Error bounds on the spatial extent of nitrosyl fluoride

Nitrosyl fluoride, FNO, lies in the yz plane, with z pointing from N to O and F on the +y side. It has F–N = 1.48 Å, N–O = 1.14 Å and ∠FNO = 111°. Ĥ is the Coulomb Hamiltonian of 14 electrons (10 more are frozen) in 10 orbitals: 6a′² 7a′² 8a′² 1a″² 9a′² 2a″² 10a′² of Hartree–Fock (RHF) in cc-pVDZ, and the 3 virtual combinations closest to the STO-3G space. Its rounded integrals define a finite-basis problem, not the continuum one. Energies are in mEh, with totals counted from E(RHF) = −228.634 Eh. The Fock levels are 6a′ −989 (47% on O), 7a′ −800 (45% on O), 8a′ −779, 1a″ −738, 9a′ −624 (85% on F), 2a″ −615 (74% on F), 10a′ −508 (39% on O), 3a″ 107 (58% on N), 11a′ 267 (59% on N) and 12a′ 797 (54% on N). Percentages are uncertified weights of orbitals on atoms and, below, of vectors in excitations i → a of the RHF determinant (only the largest are listed).

ψ is the lowest of 2528 ¹A′ states (in Cs), and A is the spatial extent, Σr² over the 14 active electrons, about the centre of nuclear charge (in a₀²). Operators are projected on these states. Enclose ⟨A⟩ in ψ from the means E, a and standard deviations σ, Δ of Ĥ, A in trial states φ: configuration interaction truncated by excitation rank. A sharp floor under the second level may be used. Bounds are rounded outwards. Widths are taken from the printed bounds; other table entries, intermediate steps and diagnostics use unrounded values.

As an exception, ratios quoted in the text come from the printed numbers. Bounds on sin θ are rounded up, and the worst-case cos θ down.

The one-electron matrix of A has the rounded eigenvalues 2.1, 3.08, 3.22, 4.59, 5.85, 5.91, 5.99, 6.02, 6.45, 7.92. Filling the unrounded ones from either end with 7 pairs gives A₋ = 61.4 ≤ A ≤ A₊ = 85.5. Shell by shell, RHF gives 2×5.939 (6a′) + 2×5.375 (7a′) + 2×5.682 (8a′) + 2×4.893 (1a″) + 2×6.011 (9a′) + 2×5.907 (2a″) + 2×5.944 (10a′) ≈ 79.50. The determinant's Δ² = 2×1.48² (6a′ → 11a′) + 2×1.22² (1a″ → 3a″) + 2×1.20² (7a′ → 11a′) + 2×1.08² (6a′ → 12a′) + 2×0.909² (8a′ → 12a′) + 2×0.508² (7a′ → 12a′) + … ≈ 3.93², and its σ² = 471² is 9.4% 7a′ 1a″ → 3a″ 11a′, 9.0% 1a″² → 3a″² and 8.8% 8a′ 1a″ → 3a″ 12a′. The second ¹A′ level (56% 2a″ → 3a″), rounded down, is β = 147. A verified Cholesky factorization of Ĥ − β plus a rank-one term proves that only ψ lies below it (this step needs the whole matrix, and is not timed below).

Write ψ = φ cos θ + χ sin θ, with χ ⊥ φ. Any admixture of levels above β adds to the spread of φ's energy, so (Temple, Eckart) tan θ ≤ σ/(β − E), which for CISD is 181.6/(147 + 123.7): at worst, sin θ = 0.5572 and cos θ = 0.8303. If B ⪰ 0 has mean b in φ, Cauchy–Schwarz gives ⟨B⟩ ≥ ⟨ψ|B|φ⟩²/b ≥ (b cos θ − Δ sin θ)²/b for a positive bracket (Weinhold). Here a = 78.98 and Δ = 3.508. For B = A − 61.4 the bracket is 17.58×0.8303 − 3.508×0.5572 = 12.64, so ⟨A⟩ ≥ 61.4 + 12.64²/17.58 ≈ 70.4. For B = 85.5 − A the bracket is 6.52×0.8303 − 3.508×0.5572 = 3.46, so ⟨A⟩ ≤ 85.5 − 3.46²/6.52 ≈ 83.7.

The same steps for each trial state, with the milliseconds taken to find it, give:
φ | dimension | ms | E | σ | a | Δ | sin θ ≤ | lower | upper
RHF | 1 | <0.1 | 0.0 | 471 | 79.50 | 3.93 | 0.955 | 61.5 | A₊
CISD | 136 | 0.9 | −123.7 | 182 | 78.98 | 3.51 | 0.558 | 70.4 | 83.7
CISDT | 604 | 15 | −130.3 | 126 | 79.01 | 3.46 | 0.414 | 73.5 | 82.5
CISDTQ | 1528 | 280 | −135.3 | 40.0 | 78.95 | 3.43 | 0.141 | 77.6 | 80.0
CISDTQ5 | 2268 | 950 | −135.7 | 11.5 | 78.95 | 3.43 | 0.0409 | 78.64 | 79.24

The RHF value, 79.502, is first excluded by CISDTQ5, and that proves that correlation in this space lowers ⟨A⟩ by 0.26 to 0.87 a₀². The width at CISDTQ5 is 108% of 0.553, the distance from RHF's 79.502 to the uncertified true 78.949.

Diagonalization (uncertified) gives E₀ = −135.71 and ⟨A⟩ = 78.949, and locates the slack. For some of the trial states, the table compares the bound on sin θ that an exact E₀ would allow with the true value, and then shows what the error χ is made of and how much it changes ⟨A⟩:
φ | E − E₀ | Eckart's √((E − E₀)/(β − E₀)) | true sin θ | χ | unsigned cosine of χ and (A − a)φ | linear term, sin 2θ ⟨χ, Aφ⟩ | ⟨A⟩ − a
CISD | 12 | 0.21 | 0.084 | 47% triples | 0.0072 | −0.0042 | −0.030
CISDT | 5.4 | 0.14 | 0.047 | 85% quadruples | 0.16 | −0.051 | −0.060
CISDTQ | 0.38 | 0.037 | 0.010 | 84% 5-fold excitations | 0.00085 | −6.0×10⁻⁵ | −0.00080
CISDTQ5 | 0.029 | 0.011 | 0.0025 | 97% 6-fold excitations | 0.027 | −0.00046 | −0.00052

At CISDT, the bound on sin θ is 8.8 times the truth: it allows for an error only 283 above E₀, while the root-mean-square excitation is 2680. For CISDT, (A − a)φ is 85% singles and χ mainly quadruples, and taking the two as parallel overstates the linear term 6.2-fold.

With CISDTQ5's sin θ ≤ 0.0409, other observables are bounded too:
observable | range | RHF | a | Δ | lower | upper
occupation of 3a″, the number of electrons in that orbital | [0, 2] | 0 | 0.094 | 0.380 | 0.065 | 0.129
kinetic energy, ½Σp² over the 14 active electrons (in Eh) | [36.3, 50.5] | 37.98 | 38.22 | 1.64 | 38.08 | 38.37

Varying F–N, with new orbitals, CISDTQ5 gives:
F–N | β − E | σ | sin θ ≤ | range | a | Δ | lower | upper
1.30 Å | 375 | 8.32 | 0.0222 | [55.9, 77.9] | 72.70 | 3.07 | 72.55 | 72.84
1.48 Å | 283 | 11.5 | 0.0409 | [61.4, 85.5] | 78.95 | 3.43 | 78.64 | 79.24
1.70 Å | 196 | 14.4 | 0.0737 | [67.8, 95.9] | 87.6 | 3.80 | 86.9 | 88.3
2.00 Å | 122 | 16.8 | 0.137 | [77.7, 112.1] | 101.5 | 4.30 | 99.9 | 102.9
2.40 Å | 66 | 19.5 | 0.286 | [91.7, 137.3] | 123.5 | 5.00 | 118.2 | 127.3

So ⟨A⟩ rises at each step from 1.30 Å to 2.40 Å.